Lowest level of a decomino with free and repulsive walls

A · · · ·
B C · · ·
D E F G H
I J · · ·

In the union of these 10 unit squares, a particle has the energy ∫|∇ψ|² + ∮αψ², so that ∂ψ/∂n + αψ = 0 on the boundary. Here α = 3 along the left of ABDI and the right of A; and α = 0 (free, or Neumann) on every other wall. Bound the lowest eigenvalue λ, in the continuum. Also bound s = ∫ψ² over the walls with α = 3, for the normalized ground state.

Bounds are rounded outwards (lower ones down, upper ones up). Gaps and the bounds on s come from the printed numbers.

A constant ψ gives λ ≤ (3×5)/10 = 3/2. Along a straight run of squares, the energy per unit probability is at least the lowest level of an interval with the same length and end coefficients.

direction | runs | length | α at the ends | level ≥
along x | A | 1 | 3, 3 | 3.9064
along x | BC, IJ | 2 | 0, 3 | 0.4553
along x | DEFGH | 5 | 0, 3 | 0.0867
along y | ABDI | 4 | 0, 0 | 0
along y | CEJ | 3 | 0, 0 | 0
along y | F, G, H | 1 | 0, 0 | 0

No square's two runs are cheaper than D's, so slicing gives λ ≥ 0.0867.

From above, try a piecewise bilinear ψ with these corner values:

 0  0  ·  ·  ·  ·
 0  2  4  ·  ·  ·
 1  4  7 14 18 20
 1  4  8 14 18 20
 1  4  5  ·  ·  ·

Summed over A to J, ∫|∇ψ|² = (16 + 52 + 76 + 54 + 76 + 256 + 96 + 24 + 54 + 60)/6 = 382/3 and ∫ψ² = (16 + 136 + 688 + 252 + 1228 + 4288 + 9264 + 13008 + 252 + 1020)/36 = 7538/9. The integral of ψ² is 11/3 where α = 3. So λ ≤ 1245/7538 ≤ 0.1652.

Hersch's method gives each shared edge its own number p, and adds p∫ψ² over that edge to the energy on one side and −p∫ψ² on the other, which changes nothing in total. Each square then separates into intervals with these Robin coefficients at their ends (α at walls), and λ is at least the lowest square's level. The table gives each interval's two coefficients and its ground state, with rounded constants and coordinates measured within the square, and adds up the exact levels, each rounded down.

square | x ends: ground state | y ends: ground state | level ≥
A | (3, 3): sin(1.98x + 0.58) | (−1.861, 0): cosh(1.94(1−y)) | 3.9064 − 3.7619 = 0.1445
B | (3, −1.061): sinh(0.878x + 0.30) | (−0.135, 1.861): sin(0.956(1−y) + 0.47) | −0.7701 + 0.9138 = 0.1437
C | (1.061, 0): cos(0.879(1−x)) | (−0.524, 0): cosh(0.793(1−y)) | 0.7725 − 0.6297 = 0.1428
D | (3, −0.726): sin(0.233x + 0.078) | (−0.039, 0.135): cos(0.296y + 0.13) | 0.0545 + 0.0879 = 0.1424
E | (0.726, −0.807): cosh(0.827x + 1.4) | (0.372, 0.524): cos(0.910y − 0.39) | −0.6846 + 0.8286 = 0.1440
F | (0.807, −0.356): sin(0.377x + 0.44) | (0, 0): 1 | 0.1421
G | (0.356, −0.15): cos(0.378x − 0.76) | (0, 0): 1 | 0.1427
H | (0.15, 0): cos(0.378(1−x)) | (0, 0): 1 | 0.1427
I | (3, −0.704): sin(0.322x + 0.11) | (0, 0.039): cos(0.196y) | 0.1039 + 0.0384 = 0.1423
J | (0.704, 0): cos(0.752(1−x)) | (0, −0.372): cosh(0.650y) | 0.5659 − 0.4231 = 0.1428

Hence λ ≥ 0.1421, set by F. Subdividing tightens this. Each row below uses the optimal p on its grid for the lower bound, and Rayleigh–Ritz with piecewise biquadratic functions for the upper one. Graded parts grow as 1:3:5:… from both ends.

parts per side | numbers p | functions | lower | upper | gap/upper | time
1 | 11 | 59 | 0.1427 | 0.1495 | 4.5% | 7 ms
2 equal | 62 | 197 | 0.1446 | 0.1483 | 2.5% | 20 ms
4 graded | 284 | 713 | 0.14662 | 0.14761 | 0.67% | 30 ms
8 graded | 1208 | 2705 | 0.14722 | 0.14749 | 0.18% | 0.1 s
16 graded | 4976 | 10529 | 0.147396 | 0.147465 | 0.047% | 0.6 s

If α = 3 is changed to β, the old ground state shows that the new level is at most 0.147465 + (β − 3)s.

β | lower | upper | hence
1.5 | 0.13803 | 0.13815 | s ≤ 0.00629
2.7 | 0.14627 | 0.14640 | s ≤ 0.00399
3.3 | 0.14824 | 0.14837 | s ≥ 0.00258
4.5 | 0.15066 | 0.15079 | s ≥ 0.00213

The best biquadratic trial state has s = 0.00325, with 88.0% along the left of ABDI and 12.0% along the right of A.